Charge transfer with four strictly correlated electrons on 8 sites of a simple cubic lattice

A finite lattice model has four electrons, at most one per site. The sites are A (0,0,0), B (0,1,0), C (2,0,0), D (3,0,0), E (2,1,0), F (3,1,0), G (3,2,0), H (3,0,1). The Coulomb pair energy 60/r is rounded to w = 60, 42, 35, 30, 27, 20, 19, 18, 17 at squared distances r² = 1, 2, 3, 4, 5, 9, 10, 11, 13. For 0 ≤ x ≤ 0.6 the mean occupations are ρ = A 0.2 + x, B 0.25 + x, C 0.7 − x, D 0.45, E 1 − x, F 0.65 − x, G 0.4 + x, H 0.35. A plan is a mixture of configurations (lists of occupied sites) with these means, and V(x) is the least mean repulsion of any plan.

The pair energies are
   B  C  D  E  F  G  H
A 60 30 20 27 19 17 19
B    27 19 30 20 19 18
C       60 60 42 27 42
D          42 60 30 60
E             60 42 35
F                60 42
G                   27

Lower bounds. For a potential u on the sites, let c be the least of repulsion minus summed u over the 70 configurations. Averaging over a plan gives V(x) ≥ c + Σ u_i ρ_i(x), a line of slope u_A + u_B + u_G − u_C − u_E − u_F. Each u below is optimal at the stated x, and a configuration that attains c is in brackets.
1. At x = 0, u = (0, 4, 83, 75, 100, 105, 56, 46) has c = 178 − 231 = −53 (ADEG) and Σuρ = 299.6 − 228x, so V ≥ 246.6 − 228x.
2. At x = 0.6, u = (24, 28, 24, 9, 39, 39, 21, 0) has c = 198 − 115 = 83 (ABCF) and Σuρ = 105.4 − 29x, so V ≥ 188.4 − 29x.
3. Lines 1 and 2 cross at x ≈ 0.29, where u = (7, 11, 34, 11, 48, 38, 4, 0) has c = 198 − 90 = 108 (ABCF) and Σuρ = 107.2 − 98x, so V ≥ 215.2 − 98x.
4. Lines 1 and 3 cross at x ≈ 0.24, where u = (0, 4, 66, 43, 80, 70, 36, 32) has c = 178 − 159 = 19 (ADEG) and Σuρ = 217.65 − 176x, so V ≥ 236.65 − 176x.
5. Lines 2 and 3 cross at x ≈ 0.39, where u = (14, 18, 20, 11, 31, 35, 11, 0) has c = 198 − 87 = 111 (ABCF) and Σuρ = 84.4 − 43x, so V ≥ 195.4 − 43x.
6. Lines 1 and 4 cross at x ≈ 0.19, where u = (0, 4, 80, 71, 94, 98, 50, 46) has c = 178 − 215 = −37 (ADEG) and Σuρ = 282.75 − 218x, so V ≥ 245.75 − 218x.
7. Lines 3 and 5 cross at x = 0.36, where u = (7, 11, 20, 11, 31, 35, 4, 0) has c = 198 − 73 = 125 (ABCF) and Σuρ = 78.45 − 64x, so V ≥ 203.45 − 64x.
8. Lines 2 and 5 cross at x = 0.5, where u = (24, 28, 26, 11, 41, 39, 21, 0) has c = 198 − 117 = 81 (ABCF) and Σuρ = 109.7 − 33x, so V ≥ 190.7 − 33x.
9. Lines 1 and 6 cross at x ≈ 0.09, where u = (0, 4, 83, 75, 94, 99, 50, 46) has c = 178 − 219 = −41 (ADEG) and Σuρ = 287.3 − 222x, so V ≥ 246.3 − 222x.
10. Lines 3 and 7 cross at x ≈ 0.35, where u = (7, 11, 34, 11, 45, 35, 4, 0) has c = 198 − 87 = 111 (ABCF) and Σuρ = 102.25 − 92x, so V ≥ 213.25 − 92x.
11. Lines 5 and 8 cross at x = 0.47, where u = (20, 24, 26, 11, 37, 35, 17, 0) has c = 198 − 105 = 93 (ABCF) and Σuρ = 99.7 − 37x, so V ≥ 192.7 − 37x.
12. Lines 6 and 9 cross at x ≈ 0.14, where u = (0, 4, 83, 74, 94, 98, 50, 46) has c = 178 − 218 = −40 (ADEG) and Σuρ = 286.2 − 221x, so V ≥ 246.2 − 221x.

Upper bounds. At both ends, and wherever the highest line changes, a plan attains it:
x = 0: 0.35 CEFH + 0.2 ADEG + 0.15 BCEF + 0.15 CDEG + 0.1 BDEF + 0.05 CEFG costs 0.35·281 + 0.2·178 + 0.15·239 + 0.15·261 + 0.1·231 + 0.05·291 = 246.6.
Lines 1 and 9, x = 0.3/6 = 0.05: 0.35 CEFH + 0.25 ADEG + 0.15 BCEF + 0.1 CDEG + 0.05 BCFG + 0.05 BDEF + 0.05 BDEG costs 0.35·281 + 0.25·178 + 0.15·239 + 0.1·261 + 0.05·195 + 0.05·231 + 0.05·182 = 235.2.
Lines 9 and 12, x = 0.1: 0.3 ADEG + 0.3 CEFH + 0.15 BCEF + 0.1 BDEG + 0.05 BCFG + 0.05 BCFH + 0.05 CDEG costs 0.3·178 + 0.3·281 + 0.15·239 + 0.1·182 + 0.05·195 + 0.05·191 + 0.05·261 = 224.1.
Lines 12 and 6, x = 0.45/3 = 0.15: 0.35 ADEG + 0.2 CEFH + 0.15 BCEF + 0.1 BCFH + 0.1 BDEG + 0.05 BCFG + 0.05 CEGH costs 0.35·178 + 0.2·281 + 0.15·239 + 0.1·191 + 0.1·182 + 0.05·195 + 0.05·233 = 213.05.
Lines 6 and 4, x = 9.1/42 = 13/60: 5/12 ADEG + 1/6 BCFH + 0.15 BCEF + 7/60 CEGH + 1/15 BEFH + 0.05 BCFG + 1/30 BDEG costs (5/12)·178 + (1/6)·191 + 0.15·239 + (7/60)·233 + (1/15)·205 + 0.05·195 + (1/30)·182 = 11911/60.
Lines 4 and 3, x = 21.45/78 = 0.275: 0.45 ADEG + 0.225 BCFH + 0.15 BCEG + 0.1 BEFH + 0.05 BCFG + 0.025 AEGH costs 0.45·178 + 0.225·191 + 0.15·205 + 0.1·205 + 0.05·195 + 0.025·167 = 188.25.
Lines 3 and 10, x = 1.95/6 = 0.325: 0.425 ADEG + 0.175 BCFH + 0.175 BEGH + 0.1 ABCF + 0.05 BCEG + 0.05 BCFG + 0.025 BDEG costs 0.425·178 + 0.175·191 + 0.175·171 + 0.1·198 + 0.05·205 + 0.05·195 + 0.025·182 = 183.35.
Lines 10 and 7, x = 9.8/28 = 0.35: 0.4 ADEG + 0.2 BEGH + 0.15 ABCF + 0.1 BCFH + 0.05 BCFG + 0.05 BCGH + 0.05 BDEG costs 0.4·178 + 0.2·171 + 0.15·198 + 0.1·191 + 0.05·195 + 0.05·160 + 0.05·182 = 181.05.
Lines 7 and 5, x = 8.05/21 = 23/60: 11/30 ADEG + 1/6 BEGH + 0.15 ABCF + 7/60 BCGH + 1/12 BDEG + 1/15 ABFH + 0.05 BCFG costs (11/30)·178 + (1/6)·171 + 0.15·198 + (7/60)·160 + (1/12)·182 + (1/15)·178 + 0.05·195 = 2147/12.
Lines 5 and 11, x = 2.7/6 = 0.45: 0.25 ADEG + 0.25 BEGH + 0.2 ABDG + 0.15 ABCF + 0.05 AEGH + 0.05 BCFG + 0.05 BCGH costs 0.25·178 + 0.25·171 + 0.2·165 + 0.15·198 + 0.05·167 + 0.05·195 + 0.05·160 = 176.05.
Lines 11 and 8, x = 2/4 = 0.5: 0.3 ABDG + 0.25 BEGH + 0.15 ADEG + 0.1 ABCF + 0.1 AEGH + 0.05 ABCG + 0.05 BCFG costs 0.3·165 + 0.25·171 + 0.15·178 + 0.1·198 + 0.1·167 + 0.05·180 + 0.05·195 = 174.2.
Lines 8 and 2, x = 2.3/4 = 0.575: 0.45 ABDG + 0.175 AEGH + 0.175 BEGH + 0.075 ABEG + 0.05 ABCG + 0.05 BCFG + 0.025 ABCF costs 0.45·165 + 0.175·167 + 0.175·171 + 0.075·195 + 0.05·180 + 0.05·195 + 0.025·198 = 171.725.
x = 0.6: 0.45 ABDG + 0.2 BEGH + 0.15 AEGH + 0.1 ABCG + 0.05 ABEG + 0.05 ABFG costs 0.45·165 + 0.2·171 + 0.15·167 + 0.1·180 + 0.05·195 + 0.05·195 = 171.
Mixing neighbouring plans attains it in between, so V is exact throughout. Its greatest sag below its end-to-end chord is 23.7, and relative to that the largest gap was 28% with 2 lines, 11% with 3, 6.6% with 4, 4.5% with 5, 2.1% with 6, 1.3% with 7, 0.89% with 8, 0.52% with 9, 0.51% with 10 and 0.16% with 11.

At a kink two potentials are optimal, so their difference stops a combination of counts n from fluctuating:
x | slope | in every optimal plan
0.05 | −228 → −222 | n(EFG) = 2
0.1 | −222 → −221 | n(DF) = 1
0.15 | −221 → −218 | n(CD) = 1
13/60 | −218 → −176 | n(AB) − n(DF) = 0
0.275 | −176 → −98 | n(AB) = 1
0.325 | −98 → −92 | n(EF) = 1
0.35 | −92 → −64 | n(CE) = 1
23/60 | −64 → −43 | n(ABG) = 2
0.45 | −43 → −37 | n(DFH) = 1
0.5 | −37 → −33 | n(CDH) = 1
0.575 | −33 → −29 | n(CDE) = 1
For any bias b between −176 and −98, V(x) − bx is least at x = 0.275.